Two electrons in a prolate quantum dot

Two electrons in a trap with frequencies 2.5, 2.5 and 1 have the relative Hamiltonian H = p² + ¼[6.25(x² + y²) + z²] + λ/r on ℝ³, in oscillator units, with λ = 20. E₁ ≤ E₂ ≤ … are its triplet levels that are even in z, with angular momentum 1 about that axis.

Bounds, including ρ, are rounded outwards (lower ones down, upper ones up). Gaps come from the printed numbers.

At λ = 0, the levels (i + ½) + 2.5(j + 1), with i even and j = 1, 3, …, begin with 5.5 at (0, 1), 7.5 at (2, 1), 9.5 at (4, 1), 10.5 at (0, 3), 11.5 at (6, 1), 12.5 at (2, 3), 13.5 at (8, 1), 14.5 at (4, 3) and 15.5 at (0, 5). The tangent 20/r ≥ 30/3.43 − 10r²/3.43³ takes 0.99124 off each squared trap frequency, leaving modes 0.0936 and 2.2932. So E₁ ≥ 13.379 from 8.7464 + 0.5 × 0.0936 + 2 × 2.2932 and E₂ ≥ 13.566 from 8.7464 + 2.5 × 0.0936 + 2 × 2.2932.

Trial functions are rᵏ Y(l, m = 1) exp(−0.4r²), with θ the angle from the z axis and |l| ≤ k ≤ D. H sends rᵏ to [l(l + 1) − k(k + 1)]rᵏ⁻² + λrᵏ⁻¹ + (1.6k + 2.4)rᵏ + (0.9225 − 1.3125 cos²θ)rᵏ⁺², and between l = 1, 3 and 5, cos²θ has diagonal 1/5, 7/15, 19/39 and couplings √(8/175) and √(40/693).

Levels rise with λ, and if Eₙ₊₁ ≥ ρ, a state with mean η < ρ and variance σ² proves Eₙ ≥ η − σ²/(ρ − η). So start from E₉ ≥ 15.5, and raise λ while the Ritz value of E₈ (D = 28) stays under that.
λ | Ritz values just below η | η − σ²/(ρ − η) | from here on
2.5 | 12.03, 12.40, 13.58, 14.32 | 15.40806 − (7.64×10⁻⁶)/(15.5 − 15.40806) | E₈ ≥ 15.407
5.5 | 11.68, 13.39, 13.69, 14.87 | 15.3092 − (5.4×10⁻⁵)/(15.407 − 15.3092) | E₇ ≥ 15.308
6 | 10.39, 11.87, 13.56, 13.92 | 15.0836 − (8.9×10⁻⁶)/(15.308 − 15.0836) | E₆ ≥ 15.083
8.5 | 10.29, 11.57, 12.86, 14.43 | 15.0001 − (2.4×10⁻⁷)/(15.083 − 15.0001) | E₅ ≥ 15
10 | 10.89, 12.24, 13.47 | 14.9403 − (9.4×10⁻⁶)/(15 − 14.9403) | E₄ ≥ 14.94
13.5 | 12.14, 13.63 | 14.8920 − (2.2×10⁻⁶)/(14.94 − 14.8920) | E₃ ≥ 14.891
17 | 13.28 | 14.8291 − (7.5×10⁻⁷)/(14.891 − 14.8291) | E₂ ≥ 14.829

At λ = 20, take ρ = 14.829. The same inequality, Temple's, now bounds E₁ from the unrounded η and σ². E₁'s gap is relative to its Coulomb shift 8.68.
D | functions | E₁ | σ² for E₁ | gap | time
4 | 6 | ≤ 15.972 | 3.9 | – | 8 ms
6 | 12 | ≤ 14.911 | 2.7 | – | 9 ms
8 | 20 | [10.75, 14.44] | 1.4 | 43% | 10 ms
12 | 42 | [13.89, 14.21] | 0.19 | 3.7% | 20 ms
16 | 72 | [14.169, 14.184] | 0.0093 | 0.17% | 40 ms
24 | 156 | [14.1832211, 14.1832267] | 3.5×10⁻⁶ | 6.5×10⁻⁵% | 0.099 s
32 | 272 | [14.183226534, 14.183226536] | 4.2×10⁻¹⁰ | 2.3×10⁻⁸% | 0.21 s
Neither 7.5 nor 13.566 could have served as Temple's ρ for E₁. E₁'s trial state has weights 0.0851, 0.4022, 0.3339, 0.1345, 0.0357, 0.0072, 0.0012, 0.0002 in l = 1, 3, 5, 7, 9, 11, 13, 15, and under 0.0001 in each other l.